Lower bounds from spin-reflection positivity for a 12-site piece of the triangular lattice in the attractive Hubbard model

The sites, with one orbital each, lie on a triangular grid:

 1   2
   3   4   5
 6   7       8   9
  10      11  12

The 18 nearest-neighbour bonds are 1–2–3–4–5, 6–7, 8–9, 11–12, 1–3, 2–4, 3–6, 3–7, 4–7, 5–8, 6–10, 7–10, 8–11, 8–12 and 9–12. The Hamiltonian is H = −t Σ hᵢⱼ + U Σ nᵢ↑nᵢ↓, where hᵢⱼ = Σσ (c†ᵢσ cⱼσ + h.c.) hops along a bond. Here t = 1 and U = −3, so energies are in units of t.

E(N) is the lowest energy of this finite lattice model with N electrons. We certify E(4) and its even neighbours.

Bounds are rounded outwards (lower ones down, upper ones up), unless marked ≈. Differences and percentages come from the printed numbers.

Every multiplet of 4 electrons has a state with two of each spin. Its amplitudes form a 66×66 matrix W, indexed by the up and down occupations a and b. H acts as L(W) = TW + WT + D∘W, where T is the one-body operator for two spinless fermions, ∘ multiplies entries and D(a, b) = −3a·b. So D is minus a Gram matrix.

Replacing a Hermitian W by |W| can't raise that term and changes no other, so some lowest state has W₀ ⪰ 0 (Lieb). If W ≻ 0 and L(W) ⪰ eW, then E(4) tr(W₀W) = tr(W₀L(W)) ≥ e tr(W₀W). This matrix form of Barta's bound needs only 66×66 factorizations for 4,356 amplitudes. The one-electron levels are −3.450, −2.689, −1.617, −0.866, 0, 0.203, 0.572, 1, 1.244, 1.629, 1.841 and 2.132. W = 1 has L(W) = 2T − 6, so the lowest two give e ≈ 2×(−6.139) − 6 = −18.278. The best determinant found gives −13.61500 and a converged Lanczos vector −14.06920. Errors below are measured from the latter, as shares of the correlation energy between the two, 0.45420.

The matrix exp(−βT) is a number-projected BCS state, and multiplying its entries by exp(−gD), a Gutzwiller factor, keeps it positive. With tr W² = 1 and δ = 10⁻⁷ added to the diagonal, the largest e and the Rayleigh quotient bracket E(4) (a dash is below −100):

β | g = 0 | g = 0.05 | g = 0.1 | g = 0.2 | g = 0.3
0.3 | [−15.2, −11.4] | [−15.4, −11.0] | [−15.6, −10.5] | [−16.0, −9.6] | [−16.4, −8.7]
0.5 | [−19.0, −12.9] | [−14.59, −12.7] | [−14.78, −12.3] | [−15.2, −11.4] | [−15.7, −10.4]
0.7 | [−55, −13.39] | [−18.2, −13.41] | [−14.43, −13.29] | [−14.78, −12.6] | [−15.3, −11.6]
1.5 | [–, −13.56] | [−37, −13.80] | [−19.2, −13.94] | [−14.40, −13.82] | [−14.77, −13.15]
3 | [–, −13.54] | [−45, −13.80] | [−28, −13.971] | [−21.0, −13.92] | [−19.0, −13.32]
10 | [–, −13.54] | [−66, −13.80] | [−52, −13.970] | [−63, −13.92] | [−75, −13.33]

The best lower bound here, at β = 1.5 and g = 0.2, errs by 73%, and the best upper bound, at β = 3 and g = 0.1, by 22%. The latter state's own lower bound is worse than that of W = 1. Lanczos vectors grown from W = 1 needn't be positive, so δ is tuned for their lower bounds.

steps | least eigenvalue of W | δ | E(4) ≥ | error | E(4) ≤ | error
4 | −0.03 | 0.1 | −14.71 | 141% | −13.139 | 205%
8 | −0.01 | 0.1 | −15.20 | 249% | −14.036 | 7.3%
12 | −8×10⁻⁴ | 0.003 | −15.22 | 253% | −14.06899 | 0.046%
16 | −10⁻⁵ | 3×10⁻⁴ | −14.95 | 194% | −14.06919 | 0.0022%

After 52 Lanczos steps, W's eigenvalues begin 0.961, 0.149, 0.117, 0.104 and 0.097. With δ = 10⁻⁹ it proves −14.06921 ≤ E(4) ≤ −14.06920, in 0.03 s. Other sectors go the same way.

N | size of W | free electrons | E(N) ≥ | E(N) ≤ | E(N) − E(N − 2)
2 | 12 | −6.900 | −7.6380 | −7.6379 | –
4 | 66 | −12.278 | −14.0693 | −14.0692 | [−6.4314, −6.4312]
6 | 220 | −15.512 | −18.9026 | −18.9025 | [−4.8334, −4.8332]
8 | 495 | −17.244 | −22.7752 | −22.7751 | [−3.8727, −3.8725]

So at N = 4 the next pair costs 1.5978 to 1.5982 more than the last, against 2.144 for free electrons.